Frustrating spins 1/2 on an 8-site fragment of the face-centred cubic lattice

All 8 sites have spin s = 1/2. H = Σ J Sᵢ·Sⱼ over 15 bonds:
J = 1 on 1–3, 2–3, 3–4, 3–5, 4–6, 5–6, 6–7, 6–8
J = x on 1–2, 1–4, 2–5, 4–5, 4–7, 5–8, 7–8
As x rises from 0, bound the first point x* at which the ground state's total spin changes.

Bounds are rounded outwards (lower ones down, upper ones up), and the intercepts and slopes of the states' lines are rounded up. Percentages come from the printed bounds.

Write H = A + xB. For x ≤ 0, Lieb–Mattis applies to the sublattices {1,2,4,5,7,8} and {3,6}, of spins 6×1/2 = 3 and 2×1/2 = 1, so S = 2. Let E be the lowest energy with S = 2, and F that of the other 4 sectors. Certified diagonalization (<0.1 s) gives, at x = 0:
S | multiplets | energy ≥ | slope ⟨B⟩ ≤
0 | 14 | −2.351 | 0.546
1 | 28 | −2.689 | 1.163
2 | 20 | −2.957 | 1.685
3 | 7 | −0.781 | 1.667
4 | 1 | 1.999 | 1.751

Split B into solvable pieces, with S(…) summing spins:
  0.5 S₄·S(1,5,7) ≥ −0.5×(1/2)×(3/2 + 1) = −0.625; likewise S₅·S(2,4,8)
  0.5 S₁·S(2,4) ≥ −0.5×(1/2)×(1 + 1) = −0.5; likewise S₂·S(1,5), S₇·S(4,8) and S₈·S(5,7)
Pairs in several pieces get their full J: 2×0.5 = 1 on 1–2, 1–4, 4–5 (and pairs equivalent by symmetry). So B ≥ −2×0.625 − 4×0.5 = −3.25. By Weyl, F ≥ −2.689 − 3.25x while E's state at x = 0 gives E ≤ −2.956 + 1.685x, so x* ≥ 0.267/4.935 ≥ 0.0541.

E and F are concave, so they lie above their chords and below their states' lines ⟨A⟩ + x⟨B⟩. The spin holds while one of E's lines is under F's chords, and has changed once one of F's lines is under E's chords. A coarse scan first finds the spin changed at x = 0.5, so start there.
x = 0.5: E ≥ −2.123 with line −2.943 + 1.641x, and F ≥ −2.753 (S = 0) with line −1.874 − 1.757x.
  −2.956 + 1.685x minus F's chord is −0.267 at 0 and 0.6395 at 0.5, so x* ≥ 0.5×0.267/0.9065 ≥ 0.14.
  −1.874 − 1.757x minus E's chord is 1.083 at 0 and −0.6295 at 0.5, so x* ≤ 0.5×1.083/1.7125 ≤ 0.32.
x = 0.2: E ≥ −2.621 with line −2.955 + 1.674x, and F ≥ −2.458 (S = 1) with line −2.687 + 1.149x.
  [0, 0.2] is safe: at worst, at 0.2, −2.620 < −2.458.
  −2.955 + 1.674x minus F's chord is −0.1622 at 0.2 and 0.635 at 0.5, so x* ≥ 0.2 + 0.3×0.1622/0.7972 ≥ 0.261.
  −1.874 − 1.757x minus E's chord is 0.3956 at 0.2 and −0.6295 at 0.5, so x* ≤ 0.2 + 0.3×0.3956/1.0251 ≤ 0.316.
x = 0.35: E ≥ −2.371 with line −2.951 + 1.662x, and F ≥ −2.508 (S = 1) with line −2.325 − 0.521x.
  −2.955 + 1.674x minus F's chord is −0.1622 at 0.2 and 0.1389 at 0.35, so x* ≥ 0.2 + 0.15×0.1622/0.3011 ≥ 0.2808.
  −2.325 − 0.521x minus E's chord is 0.1918 at 0.2 and −0.13635 at 0.35, so x* ≤ 0.2 + 0.15×0.1918/0.32815 ≤ 0.2877.
x = 0.285: E ≥ −2.4788 with line −2.9538 + 1.667x, and F ≥ −2.4766 (S = 1) with line −2.3507 − 0.4413x.
  [0.2, 0.285] is safe: at worst, at 0.285, −2.478 < −2.477.
  −2.9538 + 1.667x minus F's chord is −0.002105 at 0.285 and 0.13765 at 0.35, so x* ≥ 0.285 + 0.065×0.002105/0.139755 ≥ 0.2859.
  −2.3507 − 0.4413x minus E's chord is 0.0023295 at 0.285 and −0.134155 at 0.35, so x* ≤ 0.285 + 0.065×0.0023295/0.1364845 ≤ 0.2862.

So 0.2859 ≤ x* ≤ 0.2862. The width is 0.10% of the lower end, and Weyl's bound reached 19% of that end. To first order in x, S = 1 would cross at (−2.689 + 2.957)/(1.685 − 1.163) ≈ 0.513. Classical spins start to cant near 0.276. Further diagonalization finds a ground state with S = 1 at x = 0.287; S = 0 at x = 0.5, 1, 1.5, 2, 3, 5 and 10.